A sum of squares for two coupled anharmonic coordinates

(a) A particle in two dimensions has H = −∇² + V with V = x⁴ − x²y²/4 + 4y⁴ + x²/2 (ħ²/2m = 1). E₀ is its lowest energy. Enclose E₀ between a sum of squares and a Gaussian.
(b) As in (a), with V = 2x⁴ − x²y²/4 + 4y⁴ + x²/2.
(c) As in (a), with V = 9x⁴ − x²y²/4 + 4y⁴ + x²/2.

Bounds are rounded outwards (lower ones down, upper ones up). Gaps and percentages come from the rounded numbers as printed.

(a) For any real vector field W, H = ΣAᵢ†Aᵢ + U with Aᵢ = ∂ᵢ + Wᵢ and U = V + div W − |W|². So E₀ ≥ min U.

W = (4x/3, 4y/3) has div W = 8/3 and |W|² = 16x²/9 + 16y²/9, so
  U = x⁴ − x²y²/4 + 4y⁴ − 23x²/18 − 16y²/9 + 8/3
    = (x² − y²/8 − 23/36)² + (255/64)(y² − 14/51)² + y²/4 + 5393/2754
and E₀ ≥ 5393/2754 > 1.95.

W = (x, 3y/2) has div W = 5/2 and |W|² = x² + 9y²/4, so
  U = x⁴ − x²y²/4 + 4y⁴ − x²/2 − 9y²/4 + 5/2
    = (x² − y²/8 − 1/4)² + (255/64)(y² − 74/255)² + 536/255
and E₀ ≥ 536/255 > 2.10.

Upper bound. Let ψ² be Gaussian with variances (α, β) and mean 0, so that its kinetic energy is 1/(4α) + 1/(4β). Here ⟨V⟩ = 3α² − αβ/4 + 12β² + α/2. With α = 1/3 and β = 1/4, E₀ ≤ (3/4 + 1) + (1/3 − 1/48 + 3/4 + 1/6) = 143/48 < 2.98.

So 2.10 ≤ E₀ ≤ 2.98, a gap of 30% of the zero-point energy. Numerically (uncertified) E₀ ≈ 2.897. On the same scale the lower bounds 1.95 and 2.10 miss it by 33% and 28%, and the upper by 2.9%.

(b) W = (3x/2, 3y/2) has div W = 3 and |W|² = 9x²/4 + 9y²/4, so
  U = 2x⁴ − x²y²/4 + 4y⁴ − 7x²/4 − 9y²/4 + 3
    = 2(x² − y²/16 − 7/16)² + (511/128)(y² − 151/511)² + 4637/2044
and E₀ ≥ 4637/2044 > 2.26.

Upper bound. Here ⟨V⟩ = 6α² − αβ/4 + 12β² + α/2. With α = 1/4 and β = 1/4, E₀ ≤ (1 + 1) + (3/8 − 1/64 + 3/4 + 1/8) = 207/64 < 3.24.

So 2.26 ≤ E₀ ≤ 3.24, a gap of 31% of the zero-point energy. Numerically (uncertified) E₀ ≈ 3.143. On the same scale the lower bound misses it by 28%, and the upper by 3.1%.

(c) W = (2x, 2y) has div W = 4 and |W|² = 4x² + 4y², so
  U = 9x⁴ − x²y²/4 + 4y⁴ − 7x²/2 − 4y² + 4
    = 9(x² − y²/24 − 7/36)² + (255/64)(y² − 398/765)² + x²y²/2 + 5924/2295
and E₀ ≥ 5924/2295 > 2.58.

W = (2x, 3y/2) has div W = 7/2 and |W|² = 4x² + 9y²/4, so
  U = 9x⁴ − x²y²/4 + 4y⁴ − 7x²/2 − 9y²/4 + 7/2
    = 9(x² − y²/24 − 7/36)² + (255/64)(y² − 46/153)² + x²y²/2 + 1285/459
and E₀ ≥ 1285/459 > 2.79.

Upper bound. Here ⟨V⟩ = 27α² − αβ/4 + 12β² + α/2. With α = 1/6 and β = 1/4, E₀ ≤ (3/2 + 1) + (3/4 − 1/96 + 3/4 + 1/12) = 391/96 < 4.08.

So 2.79 ≤ E₀ ≤ 4.08, a gap of 33% of the zero-point energy. Numerically (uncertified) E₀ ≈ 3.965. On the same scale the lower bounds 2.58 and 2.79 miss it by 35% and 30%, and the upper by 2.9%.